Moment hierarchy for the spin-1/2 Heisenberg model on a six-coordinated tetragonal net, J = (1, 1)

Spins 1/2 sit on an infinite six-coordinated tetragonal net. Its 3D cell has four sites (A1 to A4), and A4(1,0,−1) is A4 shifted by (1,0,−1) cells. Each cell's twelve bonds form two symmetry classes:
class 1, J₁ = 1: A1–A4(1,0,−1), A1–A4(0,−1,−1), A2–A3, A2–A3(1,−1,0) (making chains)
class 2, J₂ = 1: A1–A2, A1–A2(1,0,0), A1–A2(0,−1,0), A1–A2(1,−1,0), A3–A4, A3–A4(−1,0,0), A3–A4(0,1,0), A3–A4(−1,1,0) (making sheets)
H = Σ J Sᵢ·Sⱼ counts each bond once, with ħ = 1. Bound the ground-state energy per site, e.

Bounds and proved ranges are rounded outwards (lower ends down, upper ends up), and a tiny safety margin can shift even round values. Gaps and percentages come from the printed numbers.

Let c₁, c₂ be the means of ⟨S·S⟩ over each class. Then e = c₁ + 2c₂. Squares give a first bound. Their four-spin terms cancel by S×S = iS, and an unbonded pair is given its extreme S·S.
Let S be A1's spin, and L₁ the sum over A4(1,0,−1), A4(0,−1,−1) and L₂ the sum over A2, A2(1,0,0), A2(0,−1,0), A2(1,−1,0). For U = −4S − 0.5 L₁ − 0.5 L₂ + iS×(L₁ + L₂) and V = 2 + S·(L₁ + L₂),
  0 ≤ U†·U + V² = 16 + 14S·L₁ + 14S·L₂ + L₁² + 2L₁·L₂ + L₂².
On average S·L₁ = 2c₁, S·L₂ = 4c₂, L₁² ≤ 2, L₁·L₂ ≤ 2 and L₂² ≤ 6, so 28c₁ + 56c₂ ≥ −28.
Multiplying by 1/28 gives e ≥ −1.0000.

Any state bounds e from above. These repeat a unit along the given cell vectors, perhaps with commuting or disjoint gates on top, so that interval arithmetic can evaluate them on the infinite lattice.
optimized unit | repeated by | e ≤
four unentangled spins | (1,0,0) (0,1,0) (0,0,1) | −0.75 + 10⁻⁶
four spins with 12 commuting gates exp(−iθSᶻSᶻ), one a bond, in local axes | (1,0,0) (0,1,0) (0,0,1) | −0.8848
one 16-site cluster | (2,0,0) (1,1,1) (0,2,0) | −0.8303
one 16-site cluster joined by four 4-site gates | (2,0,0) (0,2,0) (0,0,1) | −0.8665

The matrix ⟨P†Q⟩ over any list of operators is positive semidefinite in every state. A ground state averaged over symmetries keeps its energy, so entries can be equated under translations and 16 point operations, and many vanish or coincide by spin symmetries and time reversal. Optimizing over the remaining entries, or moments, is a semidefinite program, whose dual certificate is verified in interval arithmetic. The list is centred on A1, with 1 included, and reach is the sum of an operator's sites' distances from the centre, in bonds. For example, with A1, A4(1,0,−1), A2 as sites 0 to 2, the matrix's real part, summed over components, includes
P \ Q | S₀ | S₁ | S₂ | iS₀×S₁ | iS₀×S₂
S₀ | 3/4 | c₁ | c₂ | −c₁ | −c₂
S₁ | c₁ | 3/4 | ⟨S₁·S₂⟩ | c₁ | 0
S₂ | c₂ | ⟨S₁·S₂⟩ | 3/4 | 0 | c₂
iS₀×S₁ | −c₁ | c₁ | 0 | 3/8 − (1/2)c₁ | (1/2)⟨S₁·S₂⟩
iS₀×S₂ | −c₂ | 0 | c₂ | (1/2)⟨S₁·S₂⟩ | 3/8 − (1/2)c₂

rung | operators added (how many) | moments | e ≥ | relative gap to −0.8848 | uncertified c₁, c₂ | seconds
1 | Sᵢ to reach 1 (7) | 8 | −2.2501 | 154% | −0.75, −0.75 | <0.1
2 | Sᵢ to reach 3 (79) | 104 | −2.2501 | 154% | −0.75, −0.75 | <0.1
3 | Sᵢ·Sⱼ on bonds to reach 3 (36) | 195 | −1.4301 | 62% | −0.48, −0.48 | <0.1
4 | Sᵢ×Sⱼ on bonds to reach 3 (36) | 375 | −0.9528 | 7.7% | −0.32, −0.32 | 0.3
5 | rank-2 SᵢSⱼ on bonds to reach 3 (36) | 375 | −0.9528 | 7.7% | −0.32, −0.32 | 0.3
6 | products of spins two steps apart to reach 2 (111) | 1116 | −0.9286 | 5.0% | −0.31, −0.31 | 1
7 | three-spin products to reach 2 (60) | 1374 | −0.9280 | 4.9% | −0.31, −0.31 | 2
8 | Sᵢ to reach 4 (169); Sᵢ×Sⱼ on bonds to reach 5 (138) | 4154 | −0.9225 | 4.3% | −0.31, −0.31 | 40
Rank 2 is the symmetric traceless part of the tensor product, and pairs two steps apart get all three products. Three-spin products live on connected triples, as Sᵢ(Sⱼ·Sₖ) and Sᵢ·(Sⱼ×Sₖ). The levels of a three-arm star require 2c₁ + c₂ ≥ −1.25, but rungs 1, 2 and 3 have −2.25, −2.25 and −1.44. Rung 4 has −0.96.

Starting from rung 7's −0.9280, each group of operators is either dropped or extended by one shell, and the extensions' gains were used to choose rung 8:
operators | e ≥ if dropped | next reach (how many) | moments | e ≥ if extended
Sᵢ | −0.9551 | 4 (169) | 2578 | −0.9249
Sᵢ·Sⱼ on bonds | −0.9286 | 5 (138) | 2170 | −0.9279
Sᵢ×Sⱼ on bonds | −0.9413 | 5 (138) | 2950 | −0.9250
rank-2 SᵢSⱼ on bonds | −0.9280 | not run | – | –
products of spins two steps apart | −0.9476 | not run | – | –
three-spin products | −0.9286 | 3 (180) | 2043 | −0.9272
Dropping Sᵢ costs most, 0.0271 or 63% of that rung's gap. Adding Sᵢ·Sⱼ on bonds gained 0.82 at first, but only 0.0006 of that is lost by dropping them now.

Rung 8 raises the −1.0000 worked out above to −0.9225, with a separate certificate that isn't printed. So −0.9225 ≤ e ≤ −0.8848, which is 0.1348 to 0.1725 below the unentangled state's −0.75. Quantum Monte Carlo on 1024 sites at temperature 1/40 gives an uncertified −0.9002 ± 0.0001, 59% of the way from the lower bound to the upper. Minimizing and maximizing a mean under rung 7 and e ≤ −0.8848 bounds it too.
symmetry-averaged mean | rung 8, uncertified | best trial state | proved range
c₁ | −0.305 | −0.295 | −0.388 to −0.200
c₂ | −0.308 | −0.295 | −0.343 to −0.248
S·S on A1–A1(1,0,0) (2 steps) | 0.218 | not run | 0.139 to 0.248
S·S on A1–A3(1,−1,0) (2 steps) | 0.217 | not run | ≥ 0.122
S·S on A1–A4(0,0,−1) (3 steps) | −0.216 | not run | −0.317 to −0.077
S·S on A1–A4 (3 steps) | −0.212 | not run | −0.318 to −0.037
S·S on A1–A3(0,0,−1) (4 steps) | 0.209 | not run | not run

At other values of J₂, rung 7 and a state with commuting gates, its repeating unit and angles chosen afresh for each row, give these bounds, beside the rung's uncertified means:
J₂ | e ≥ | e ≤ | relative gap | c₁ | c₂ | S·S on A1–A1(1,0,0)
0.25 | −0.5234 | −0.4889 | 7.1% | −0.43 | −0.18 | 0.14
0.5 | −0.6370 | −0.6054 | 5.2% | −0.38 | −0.26 | 0.19
0.75 | −0.7766 | −0.7404 | 4.9% | −0.34 | −0.29 | 0.21
1.25 | −1.0857 | −1.0343 | 5.0% | −0.29 | −0.32 | 0.22
1.5 | −1.2475 | −1.1869 | 5.1% | −0.27 | −0.33 | 0.22
2 | −1.5781 | −1.4970 | 5.4% | −0.24 | −0.33 | 0.22